Closed-walk bounds for the Γ-matrix Kitaev model on the stacked martini lattice, K = (1, 1, 1, 1)

Spins 3/2, each with five anticommuting Hermitian matrices Γ that square to 1, sit on the infinite stacked martini lattice (identical layers directly above each other). Its 3D cell has four sites (A1 to A3, B), and B(0,−1,0) is B shifted by (0,−1,0) cells. Each cell's ten bonds form four symmetry classes:
class 1, K₁ = 1: A1–A2, A1–A3, A2–A3 (in a layer, making triangles)
class 2, K₂ = 1: A1–B(0,−1,0), A2–B(−1,0,0), A3–B (in a layer, making three-arm stars)
class 3, K₃ = 1: A1–A1(0,0,1), A2–A2(0,0,1), A3–A3(0,0,1) (between layers, making chains)
class 4, K₄ = 1: B–B(0,0,1) (between layers, making chains)
A site uses a different Γ for each of its bonds in H = Σ K ΓᵢΓⱼ. Bound the ground-state energy per site, e, without assuming a flux sector.

Bounds are rounded outwards (lower ones down, upper ones up), and any percentage after “over” down. Gaps come from the printed bounds.

Kitaev's mapping turns H into free Majorana fermions with conserved bond signs uᵢⱼ = −uⱼᵢ = ±1. For the best signs, e = −⟨|ε|⟩/2, averaged over the eigenvalues ε of Mᵢⱼ = iKuᵢⱼ. Row sums show |ε| ≤ 5. The moments μₙ = ⟨εⁿ⟩ count closed walks, and odd loops cancel against their reverses. Let w₁, w₂, w₃, w₄, w₅, w₆, w₇ be the mean product of iu around these loops, from −1 (π flux) to 1:
w₁: A1–A2–A2(0,0,1)–A1(0,0,1), three squares a cell
w₂: A3–B–B(0,0,1)–A3(0,0,1), three squares a cell
w₃: A1–A3–B–B(0,0,1)–A3(0,0,1)–A1(0,0,1), six hexagons a cell
w₄: A1–A2–A2(0,0,1)–A2(0,0,2)–A1(0,0,2)–A1(0,0,1), three hexagons a cell
w₅: A3–B–B(0,0,1)–B(0,0,2)–A3(0,0,2)–A3(0,0,1), three hexagons a cell
w₆: A1–A1(0,0,1)–B(0,−1,1)–A3(0,−1,1)–A3(0,−1,0)–B(0,−1,0), three hexagons a cell
w₇: A1–A2–A2(0,0,1)–A1(0,0,1)–A3(0,0,1)–A3, three hexagons a cell
With ΣK² = 5 at A1 and 5 at B,
  μ₂ = 5
  μ₄ = 45 + 6w₁ + 6w₂
  μ₆ = 967/2 + 144w₁ + 144w₂ + 18w₃ + 9w₄ + 9w₅ + 9w₆ + 9w₇
  μ₈ = 5689 + 2664w₁ + 2688w₂ + 600w₃ + 300w₄ + 300w₅ + 300w₆ + 276w₇ + 540v
where −1 ≤ v ≤ 1 averages the 111 further loops a cell that 8 steps can trace.

Cauchy–Schwarz gives e ≥ −√μ₂/2 ≥ −1.1181. An even polynomial that touches t = |ε| from above at 2 and 3 uses more:
  1116 + 583t² − 32t⁴ + t⁶ − 1500t = (t − 2)²(t − 3)²(31 + 10t + t²) ≥ 0.
Averaging gives 1500⟨|ε|⟩ ≤ 6149/2 − 48w₁ − 48w₂ + 18w₃ + 9w₄ + 9w₅ + 9w₆ + 9w₇, which is at most 6449/2, at w₁ = −1, w₂ = −1, w₃ = 1, w₄ = 1, w₅ = 1, w₆ = 1 and w₇ = 1. So e ≥ −6449/6000 > −1.0749.

For a trial sector, take u = 1 along each bond as listed, but −1 on A1–B(0,−1,0), A1–A1(0,0,1), B–B(0,0,1), A2(0,0,1)–A3(0,0,1), A2(0,0,1)–A2(0,0,2) and A3(0,0,1)–A3(0,0,2), repeated by (1,0,0), (0,1,0) and (0,0,2). Then w₁ = −1, w₂ = −1, w₃ = 1, w₄ = 1, w₅ = 1, w₆ = 1 and w₇ = 1, and this sector has μ₄ = 33 and μ₆ = 499/2. Hölder's inequality gives e ≤ −√(μ₂³/μ₄)/2 ≤ −0.9731, and polynomials under |ε| of degree 8 and 32 give −1.0361 and −1.0598. An uncertified band sum is −1.0606.

Any even polynomial above |ε| on [0, 5] bounds e from below once every loop is given its worst flux. A linear program picks one of each degree, and Sturm's theorem checks it. The last two columns describe the uncertified optimum, and like the gap they use the loop relations.
degree | loop types | e ≥ | with loop relations | relative gap to −1.0598 | touches at t | w₁, w₂, w₃, w₄
2 | 0 | −1.1181 | −1.1181 | 5.5% | 2.2 | –
4 | 2 | −1.1004 | −1.1004 | 3.8% | 2.1, 5.0 | −1, −1
6 | 7 | −1.0711 | −1.0711 | 1.1% | 1.6, 2.9 | −1, −1, 1, 1
8 | 23 | −1.0711 | −1.0694 | 0.91% | 1.5, 2.8, 5.0 | −1, −1, 1, 1
10 | 112 | −1.0711 | −1.0647 | 0.46% | 1.3, 2.5, 3.3 | −0.99, −0.99, 1, 1
The 3234 loop relations at degree 10 are among the linear inequalities that follow when two loops' signs fix that of a third.

The best lower bound is the table's entry for degree 10 with loop relations, from a separate polynomial that isn't printed. So −1.0647 ≤ e ≤ −1.0598. At degree 10 with the loop relations, w₁ ≥ −0.83 would force e ≥ −1.0596, so over 91% of those squares have π flux; and w₂ ≥ −0.83 would force e ≥ −1.0595, so over 91% of those squares have π flux; and w₃ ≤ 0.81 would force e ≥ −1.0595, so over 90% of those hexagons have zero flux. Only w₁, w₂ and w₃ were tested in this way.